Rydberg blockade on an 11-site patch of the kagome lattice, at detuning Δ = −1

11 atoms sit on a triangular grid of spacing 1 (dots are empty):
   .   .   1   .   .
 2   3   4   5   6   7
   .   8   .   9   .
 .   .  10  11   .   .
A radius of 1.3 blockades 14 pairs: 1–4, 1–5, 2–3, 3–4, 3–8, 4–5, 4–8, 5–6, 5–9, 6–7, 6–9, 8–10, 9–11, 10–11. No such pair may be doubly excited. In units of half the Rabi frequency, H = −Σ σˣᵢ − Δk on the allowed configurations, where k counts excited atoms and Δ = −1. Bound the lowest energy E₀.

Bounds, including those on Hψ/ψ, ⟨k⟩ and the cliques' levels, are rounded outwards (lower ones down, upper ones up). Widths come from the printed bounds.

Keeping the blockade only inside the cliques {1,4,5}, {2,3}, {6,7}, {8,10}, {9,11} enlarges the space, which can only lower the energy. Each clique is then a superatom whose drive grows as √size, with lowest level −(−1 + √(1 + 4×3))/2 > −1.303 and −(−1 + √(1 + 4×2))/2 = −1, so E₀ ≥ −1.303 − 4×1 = −5.303.

Off-diagonal elements are ≤ 0, so E₀ ≥ min Hψ/ψ for any ψ > 0 (Barta). The N(k) configurations with k excitations leave at most F(k) atoms free to be excited. Take ψ = 0.5ᵏ. Then Hψ/ψ (last column) is lowest for an excited set that leaves the most free:
k | N | such a set | its free atoms | F | −k/0.5 + k − 0.5F ≥
0 | 1 | {} | {1…11} | 11 | −5.5
1 | 11 | {2} | {1,4…11} | 9 | −5.5
2 | 41 | {2,7} | {1,4,5,8,9,10,11} | 7 | −5.5
3 | 63 | {1,2,7} | {8,9,10,11} | 4 | −5
4 | 39 | {1,2,7,8} | {9,11} | 2 | −5
5 | 7 | {1,2,6,8,11} | {} | 0 | −5
So this ψ gives E₀ ≥ −5.50. From above, ψ = 0.45ᵏ weights the rows by N×0.2025ᵏ ≈ 1, 2.23, 1.68, 0.523, 0.0656, 0.00238. The unrounded weights give ⟨k⟩ ≥ 1.351, so E₀ ≤ −(−1 + 2/0.45)⟨k⟩ ≤ −4.65.

Now let ψ be any function of k. Barta gives E₀ ≥ −5.39 if every ratio r(k) = ψ(k+1)/ψ(k) has F(k)r(k) ≤ 5.39 + k − k/r(k−1). Rounding each down:
  r(0) = 5.39/11 → 0.49
  r(1) = (5.39 + 1 − 1/0.49)/9 → 0.483
  r(2) = (5.39 + 2 − 2/0.483)/7 → 0.464
  r(3) = (5.39 + 3 − 3/0.464)/4 → 0.481
  r(4) = (5.39 + 4 − 4/0.481)/2 → 0.536
and finally 5.39 + 5 − 5/0.536 ≈ 1.1 ≥ 0. This is a tridiagonal eigenproblem with squared off-diagonals (k+1)F(k) = 11, 18, 21, 16, 10. Rayleigh's upper bound replaces F(k) by its mean (k+1)N(k+1)/N(k), giving 11, 2²×41/11 ≈ 14.9, 3²×63/41 ≈ 13.8, 4²×39/63 ≈ 9.90, 5²×7/39 ≈ 4.49.

Or each excited atom brings its own factor:
atoms | neighbours | factor | true occupation ≈
2, 7 | 2: {3} | 0.61 | 0.21
1 | 1: {4,5} | 0.52 | 0.16
10, 11 | 10: {8,11} | 0.5 | 0.13
3, 6 | 3: {2,4,8} | 0.38 | 0.09
8, 9 | 8: {3,4,10} | 0.5 | 0.11
4, 5 | 4: {1,3,5,8} | 0.34 | 0.07
Of the 162 configurations, none is worse than the first of these three:
  {2,4,7,9,10} excited, none free: 5 − 2/0.61 − 1/0.34 − 2/0.5 ≥ −5.220
  {2,4,6} excited, {10,11} free: 3 − 1/0.61 − 1/0.34 − 1/0.38 − 2×0.5 ≥ −5.213
  {2,4,6,10} excited, none free: 4 − 1/0.61 − 1/0.34 − 1/0.38 − 1/0.5 ≥ −5.213
So E₀ ≥ −5.220, against −5.50 with one factor.

Barta's and Rayleigh's bounds, each optimized separately, with parameters counted after symmetry and widths relative to the 4.7193 that driving provably gains:
  ψ(k), from the two tridiagonal eigenvalues (5 parameters): [−5.3845, −4.6606], 15%
  a factor per excited atom (6 parameters): [−5.1887, −4.7143], 10%
  × a function of k (10 parameters): [−4.9001, −4.7156], 3.9%
  × a factor per free atom (14 parameters): [−4.7376, −4.7193], 0.39%
  × pair factors at distance 2 in the blockade graph (19 parameters): [−4.7346, −4.7193], 0.32%
  eigenvector (all 162 configurations): [−4.7194, −4.7193]

Eigenvectors also give E₀ ≥ −4.391 at Δ = −1.25 and −5.0862 at −0.75. By concavity in Δ, the ground state's ⟨k⟩ lies between 4(4.7193 − 4.391) = 1.3132 and 4(5.0862 − 4.7193) = 1.4676.